Exact dimer ground states of a spin-½ chain with two dimers per cell

Each cell n ∈ ℤ has spins aₙ, bₙ, cₙ and dₙ of length ½ (ħ = 1), in that order. With Tₙ = aₙ + bₙ and Uₙ = cₙ + dₙ,

H = D + λV, D = Σₙ [0.5 Tₙ² + 0.5 Uₙ²], V = Σₙ [dₙ·Tₙ + aₙ₊₁·Tₙ + aₙ·Uₙ + bₙ·Uₙ].

Singlets on these dimers have energy 0. Bracket the range −λ₋ ≤ λ ≤ λ₊ in which no state is lower.

Bounds are rounded outwards (lower ones down, upper ones up). Percentages come from the printed bounds.

If C is a spin, or a sum of spins, outside a dimer of total spin T, and has length at most ℓ, then −r T²/2 ≤ C·T ≤ ℓ T²/2, with r = 1 for ℓ = ½ and ℓ + 1 otherwise, the triplet being the worst case. H ≥ 0 as long as each dimer's term in D pays for its terms in λV.

For λ > 0, the terms of V, grouped by dimer, obey (dₙ + aₙ₊₁)·Tₙ ≥ −2 Tₙ²/2 and (aₙ + bₙ)·Uₙ ≥ −2 Uₙ²/2, so λ₊ ≥ 1/2. H is also the sum of the translates of

0.1 T₁² + 0.4 T₂² + 0.175 U₁² + 0.325 U₂² + λ[0.2 d₁·T₁ + 0.8 d₂·T₂ + 0.55 a₂·T₁ + 0.45 a₃·T₂ + 0.25 a₁·U₁ + 0.75 a₂·U₂ + 0.3 b₁·U₁ + 0.7 b₂·U₂],

which on a₁…a₃ first turns negative at |λ| = 0.6037 for total spin ½, 0.6098 for 3/2, 0.8854 for 5/2 and 2.2734 for 7/2 (and no sooner for any other), so λ₊ ≥ 0.603.

Any state with ⟨λV⟩ < 0 wins once |λ| > ⟨D⟩/|⟨V⟩|. Trial states that gained little or nothing are left out. As a product state that repeats every cell, couple a₁ with c₁ to a singlet, so that ⟨a₁·c₁⟩ = −3/4; likewise b₁ with d₁. Per cell this has ⟨D⟩ = 3/2 and ⟨V⟩ = −9/4, so λ₊ ≤ 2/3. The best state of a finite run, with singlets elsewhere, gives λ₊ ≤ 0.6260 on a₁…b₂ (total spin 0), 0.6211 on a₁…d₂ (0), 0.6156 on a₁…b₃ (0) and 0.6149 on a₁…d₃ (0). Matrix-product states of bond dimension χ give λ₊ ≤ 1.3468/2.1930 ≤ 0.6142 (χ = 32). The shares printed above for a₁…a₃ are rounded, so its optimized bound below is higher. Sharing each term among its copies in a cluster, equally or optimally, gives these lower bounds on λ₊:

best cluster tried of each length | equal shares | optimized | short of 0.6142 by | time
a₁…a₂ | 0.563 | 0.563 | 8.3% | 0.02 s
d₁…a₃ | 0.563 | 0.563 | 8.3% | 0.02 s
a₁…c₂ | 0.460 | 0.563 | 8.3% | 0.03 s
a₁…d₂ | 0.529 | 0.576 | 6.2% | 0.06 s
a₁…a₃ | 0.563 | 0.604 | 1.7% | 0.1 s
d₁…a₄ | 0.563 | 0.604 | 1.7% | 0.2 s
a₁…c₃ | 0.503 | 0.604 | 1.7% | 0.5 s
a₁…d₃ | 0.560 | 0.6045 | 1.6% | 4 s

So 0.6045 ≤ λ₊ ≤ 0.6142. The lower bound comes from the row a₁…d₃, and the upper from the state with χ = 32, by separate certificates that are not printed.

For λ < 0, the terms of −V, grouped by dimer, obey −(dₙ + aₙ₊₁)·Tₙ ≥ −Tₙ²/2 and −(aₙ + bₙ)·Uₙ ≥ −Uₙ²/2, so λ₋ ≥ 1.

As a product state that repeats every cell, point a₁, b₁, c₁, d₁ up. Per cell this has ⟨D⟩ = 2 and ⟨V⟩ = 2, so λ₋ ≤ 1. So λ₋ = 1 exactly.